Five strictly correlated dipoles in a row of three Gaussian dots

On a continuous line, the density ρ is a sum of normalized peaks, with weights 1 for exp(−x²), 2.1 for exp(−0.25(x − 3)²) and 1.9 for exp(−(x − 6)²). Pairs at distance d repel with w = 1/d³. V is the least mean repulsion of any plan, a joint distribution of the five positions with density ρ.

Bounds on the repulsion are rounded outwards (lower ones down, upper ones up), but the terms of a sum to the nearest. Gaps come from the printed numbers.

Let N(x) be the mean number to the left of x. For falling, convex w, Seidl's plan is optimal (Colombo, De Pascale and Di Marino): draw t uniformly from (0, 1), and put the dipoles where N(x) = t, t + 1, t + 2, t + 3 and t + 4. It keeps the count in every interval as steady as whole numbers allow. Here the dipoles' territories meet at x = 0.81, 2.92, 4.85 and 5.99.

To bound its energy, cut t into K equal slices. Since w is convex, a pair's mean repulsion in a slice is at least w at its mean distance (Jensen), and at most the chord of w there, drawn across all distances that the positions' ranges allow (w at the least, if they are unbounded). For K = 5, with the chords from unrounded positions:
t | ranges of the positions | mean positions | repulsion ≥ | ≤
0 to 0.2 | −∞ to −0.62, 0.81 to 1.28, 2.92 to 3.25, 4.85 to 5.17, 5.99 to 6.17 | −1.015, 1.036, 3.085, 5.021, 6.076 | 0.116 + 0.015 + 0.005 + 0.003 + 0.116 + 0.016 + 0.008 + 0.138 + 0.037 + 0.852 ≥ 1.30 | 1.93
0.2 to 0.4 | −0.62 to −0.22, 1.28 to 1.78, 3.25 to 3.61, 5.17 to 5.42, 6.17 to 6.36 | −0.41, 1.53, 3.43, 5.30, 6.26 | 0.137 + 0.018 + 0.005 + 0.003 + 0.146 + 0.019 + 0.009 + 0.153 + 0.044 + 1.130 ≥ 1.66 | 2.20
0.4 to 0.6 | −0.22 to 0.10, 1.78 to 2.20, 3.61 to 4.00, 5.42 to 5.63, 6.36 to 6.58 | −0.0582, 1.9946, 3.7989, 5.5251, 6.4673 | 0.1156 + 0.0174 + 0.0057 + 0.0036 + 0.1702 + 0.0227 + 0.0112 + 0.1944 + 0.0526 + 1.1956 ≥ 1.78 | 2.34
0.6 to 0.8 | 0.10 to 0.43, 2.20 to 2.57, 4.00 to 4.44, 5.63 to 5.81, 6.58 to 6.90 | 0.263, 2.390, 4.214, 5.719, 6.729 | 0.104 + 0.016 + 0.006 + 0.004 + 0.165 + 0.027 + 0.012 + 0.293 + 0.063 + 0.971 ≥ 1.66 | 2.23
0.8 to 1 | 0.43 to 0.81, 2.57 to 2.92, 4.44 to 4.85, 5.81 to 5.99, 6.90 to ∞ | 0.61, 2.74, 4.65, 5.90, 7.24 | 0.103 + 0.015 + 0.007 + 0.003 + 0.144 + 0.032 + 0.011 + 0.512 + 0.058 + 0.416 ≥ 1.30 | 2.54

Averaging over the slices, with the last upper bound standing for V in gap/V:
K | V ≥ | V ≤ | gap/V | time
1 | 1.42 | no bound | – | 0.02 s
2 | 1.47 | 10.32 | 565% | 0.02 s
5 | 1.540 | 2.248 | 45% | 0.05 s
20 | 1.565 | 1.608 | 2.7% | 0.2 s
100 | 1.56709 | 1.56919 | 0.13% | 0.7 s
500 | 1.567229 | 1.567363 | 0.0085% | 4 s

The dual certificate is the Kantorovich potential u, whose slope at x is the leftward force from the other dipoles when one is at x. With u(−∞) = 0, uncertified and from unrounded positions:
x | ρ | N(x) | the others | u′ | u
−1.5 | 0.063 | 0.018 | 0.8, 2.9, 4.9, 6.0 | 0.11 | 0.10
−1 | 0.22 | 0.084 | 1.0, 3.1, 5.0, 6.1 | 0.20 | 0.18
−0.5 | 0.47 | 0.254 | 1.4, 3.3, 5.2, 6.2 | 0.24 | 0.29
0 | 0.63 | 0.536 | 2.1, 3.9, 5.6, 6.5 | 0.18 | 0.40
0.5 | 0.56 | 0.841 | 2.6, 4.5, 5.8, 7.0 | 0.16 | 0.48
1 | 0.43 | 1.087 | −1.0, 3.1, 5.0, 6.1 | −0.01 | 0.54
1.5 | 0.40 | 1.286 | −0.4, 3.4, 5.3, 6.2 | 0.03 | 0.53
2 | 0.47 | 1.501 | −0.1, 3.8, 5.5, 6.5 | 0.15 | 0.58
2.5 | 0.56 | 1.760 | 0.4, 4.3, 5.8, 6.8 | 0.15 | 0.66
3 | 0.59 | 2.050 | −1.2, 0.9, 4.9, 6.0 | 0.08 | 0.72
3.5 | 0.56 | 2.341 | −0.3, 1.6, 5.4, 6.3 | 0.04 | 0.75
4 | 0.48 | 2.601 | 0.1, 2.2, 5.6, 6.6 | 0.19 | 0.79
4.5 | 0.45 | 2.829 | 0.5, 2.6, 5.8, 7.0 | 0.77 | 1.01
5 | 0.61 | 3.084 | −1.0, 1.0, 3.1, 6.1 | 2.14 | 1.69
5.5 | 0.96 | 3.475 | −0.1, 1.9, 3.7, 6.4 | 3.55 | 3.22
6 | 1.1 | 4.014 | −1.6, 0.8, 2.9, 4.9 | −1.94 | 4.02
6.5 | 0.86 | 4.530 | 0.0, 2.1, 3.9, 5.6 | −3.87 | 2.35
7 | 0.41 | 4.846 | 0.5, 2.7, 4.5, 5.9 | −1.81 | 0.90
7.5 | 0.12 | 4.966 | 0.7, 2.9, 4.8, 6.0 | −0.59 | 0.35

Moving the peaks, with their shapes fixed (K = 200):
centres | V ≥ | V ≤
0, 1.5, 3 | 5.2161 | 5.2175
0, 2.25, 4.5 | 2.74526 | 2.74617
0, 4.5, 9 | 0.89296 | 0.89343
0, 6, 12 | 0.78969 | 0.79016